Boundary terms in a cluster bound for the ionic t–V model on the chain of edge-sharing hexagons at n = 1/2

Spinless fermions move on an infinite one-dimensional lattice with sites A, B, C and D in each cell. Each cell's bonds, with the far end's cell offset in brackets, are of three types:
  α (legs): A–B, B–A(1), with t = 1, V = 1.5
  β (legs): C–D, D–C(1), with t = 1, V = 1.5
  γ (rungs): A–C, with t = 0.5, V = 0.75
Coordination numbers are 3 for A and C, and 2 for B and D.

  H = Σ_bonds [−t T_ij + V q_i q_j] + Σ_sites ε q_i,

with T_ij = c†_i c_j + h.c. and q_i = n_i − ½. Here ε = 2 on A and D; ε = −2 on B and C. There are n = 1/2 fermions per site, or 2 per cell, and e is the ground-state energy per site.

Take the cluster A0 B0 D0 A1 B1 C1 D1, with sites numbered 1 to 7 in that order. Sites are named by position, so B1 is site B of cell 1. Which equalities between the means of equivalent operators raise its lower bound on e most, starting from equal weights?

Bounds are rounded outwards (lower ones down, upper ones up). Gaps and percentages come from the printed numbers.

Averaging a ground state over the lattice's symmetries keeps its energy and gives equivalent terms equal means. So if a cluster operator h has the same total coefficient, for each type of term, as one cell of H − μ Σ q_i, then 4e = ⟨h⟩, which is at least the lowest level λ of h over all sectors of particle number. Each bound has its own best μ, and a cluster's means refer to a mixture of the lowest states of h with the right density. The cluster has the bonds α 12 24 45, β 36 67, γ 46. Equal weights give
  h = −(2/3)(T_12 + T_24 + T_45) − (T_36 + T_67) − 0.5 T_46 + (q_1 q_2 + q_2 q_4 + q_4 q_5) + 1.5(q_3 q_6 + q_6 q_7) + 0.75 q_4 q_6 + (q_1 + q_3 + q_4 + q_7) − (q_2 + q_5) − 2 q_6 − μ[0.5(q_1 + q_2 + q_3 + q_4 + q_5 + q_7) + q_6],
and e ≥ −1.61824 at μ ≈ 3.18. The largest sector has 35 states. Some of the means that should agree are (uncertified)
  q_1 −0.393, q_4 −0.421;
  q_2 0.418, q_5 0.456;
  T_12 0.431, T_24 0.320, T_45 0.403;
  q_1 q_2 −0.212, q_2 q_4 −0.203, q_4 q_5 −0.233.

Upper bounds come from trial states. Uncorrelated sites, filled at random so as to minimize just the on-site terms, have energy −91/64. A Hartree–Fock state with about equal densities on equivalent sites gives e ≤ −1.58851. A matrix-product state of bond dimension 16 gives e ≤ −1.58867. A gap is the distance from a lower bound to −1.58867, relative to the energy −91/64 + 1.58867 ≈ 0.16680 gained over the uncorrelated sites.

If operators F and G are equivalent in the lattice, a multiple of F − G may be added to h, and the best one forces ⟨F⟩ = ⟨G⟩. For the five types of operator whose means disagree most, among simple ones on up to three orbitals, imposing just the most violated relation gives
  T_12 − T_24, with mean 0.111: e ≥ −1.61681;
  q_1 T_24 − q_4 T_12, with mean 0.056: e ≥ −1.61675;
  q_3 T_24 − q_3 T_12, with mean 0.053: e ≥ −1.61683;
  q_7 T_24 − q_3 T_45, with mean 0.039: e ≥ −1.61747;
  q_5 − q_2, with mean 0.038: e ≥ −1.61578.
Each step below makes such trials and keeps the best, reoptimizing all coefficients. An arrow is a translation, and ~ another symmetry.
step | F | G | their sites | ⟨F⟩, ⟨G⟩ before | both after | lower bound | its rise as a share of the starting gap
1 | q_5 | q_2 | B1 → B0 | 0.456, 0.418 | 0.438 | −1.61578 | 8.3%
2 | T_45 | T_24 | A1 B1 ~ B0 A1 | 0.474, 0.282 | 0.374 | −1.59997 | 53%
3 | T_45 | T_12 | A1 B1 → A0 B0 | 0.374, 0.232 | 0.313 | −1.59477 | 18%
4 | q_1 q_2 | q_4 q_5 | A0 B0 → A1 B1 | −0.205, −0.225 | −0.227 | −1.59409 | 2.3%
5 | T_27 | T_35 | B0 D1 ~ D0 B1 | −0.007, −0.045 | −0.006 | −1.59407 | 0.1%
6 | T_23 | T_57 | B0 D0 → B1 D1 | −0.009, −0.070 | −0.010 | −1.59397 | 0.3%
7 | q_4 | q_1 | A1 → A0 | −0.436, −0.450 | −0.443 | −1.59382 | 0.5%
8 | T_34 | T_13 | D0 A1 ~ A0 D0 | 0.017, 0.0002 | 0.014 | −1.59382 | 0%
9 | T_47 | T_13 | A1 D1 → A0 D0 | 0.021, 0.014 | 0.017 | −1.59378 | 0.1%

Steps 5, 6, 8 and 9 bring in operators that h did not contain. Rounded to three decimals, the final certificate, at μ = 3.283, adds to h
  2.709(q_5 − q_2) + 0.41(T_45 − T_24) + 0.214(T_45 − T_12) + 0.523(q_1 q_2 − q_4 q_5) + 0.012(T_27 − T_35) + 0.02(T_23 − T_57) + 0.158(q_4 − q_1) − 0.023(T_34 − T_13) + 0.043(T_47 − T_13).
With 0, 1, 2, … fermions the lowest levels are about 8.25, 0.72, −6.21, −6.375, −6.375, −6.375, −5.90, −4.88. The proved minimum gives e ≥ −6.37512/4 = −1.59378.

Optimizing the weights of H's terms imposes 9 relations and gives −1.59396. Whole families add to that:
family | more relations | lower bound | share of that gap closed
+ q_k T_ij | 33 | −1.59376 | 3.8%
+ T_ij | 5 | −1.59378 | 3.4%
+ q_k q_i q_j | 9 | −1.59393 | 0.6%
+ q_i q_j | 5 | −1.59395 | 0.2%
+ the families on up to two orbitals together | 10 | −1.59377 | 3.6%
+ the families on up to three orbitals together | 52 | −1.59376 | 3.8%
The single families' largest mismatches at the optimized weights are q_6 T_23 −0.00003 against q_6 T_57 −0.021; T_23 −0.007 against T_57 −0.050; q_1 q_2 q_3 0.102 against q_2 q_3 q_4 0.100; q_1 q_3 0.201 against q_3 q_4 0.199.
The last row took <0.1 s from a warm start, and the nine chosen relations reach 99.9% of its gain over their starting point.

The gap 0.00509 of the best bound splits among the terms of H by the difference of their uncertified means:
term | coefficient per site | mean in the bound | in the best trial state | part of the gap
q_i on A | 0.5 | −0.44309 | −0.44820 | −0.00256
q_i on B | −0.5 | 0.44717 | 0.45230 | −0.00257
q_i on C | −0.5 | 0.44327 | 0.44820 | −0.00247
q_i on D | 0.5 | −0.44735 | −0.45230 | −0.00248
T_ij on α bonds | −0.5 | 0.31492 | 0.29703 | 0.00895
q_i q_j on α bonds | 0.75 | −0.22387 | −0.22499 | −0.00084
T_ij on β bonds | −0.5 | 0.31476 | 0.29703 | 0.00887
q_i q_j on β bonds | 0.75 | −0.22402 | −0.22499 | −0.00073
T_ij on γ bonds | −0.125 | 0.11985 | 0.12200 | −0.00027
q_i q_j on γ bonds | 0.1875 | −0.20043 | −0.20488 | −0.00083
These approximate parts add up to 0.00507.

Result: −1.59376 ≤ e ≤ −1.58867, a gap of 3.1%. The lower bound comes from adding the family q_k T_ij, by a separate certificate that is not shown.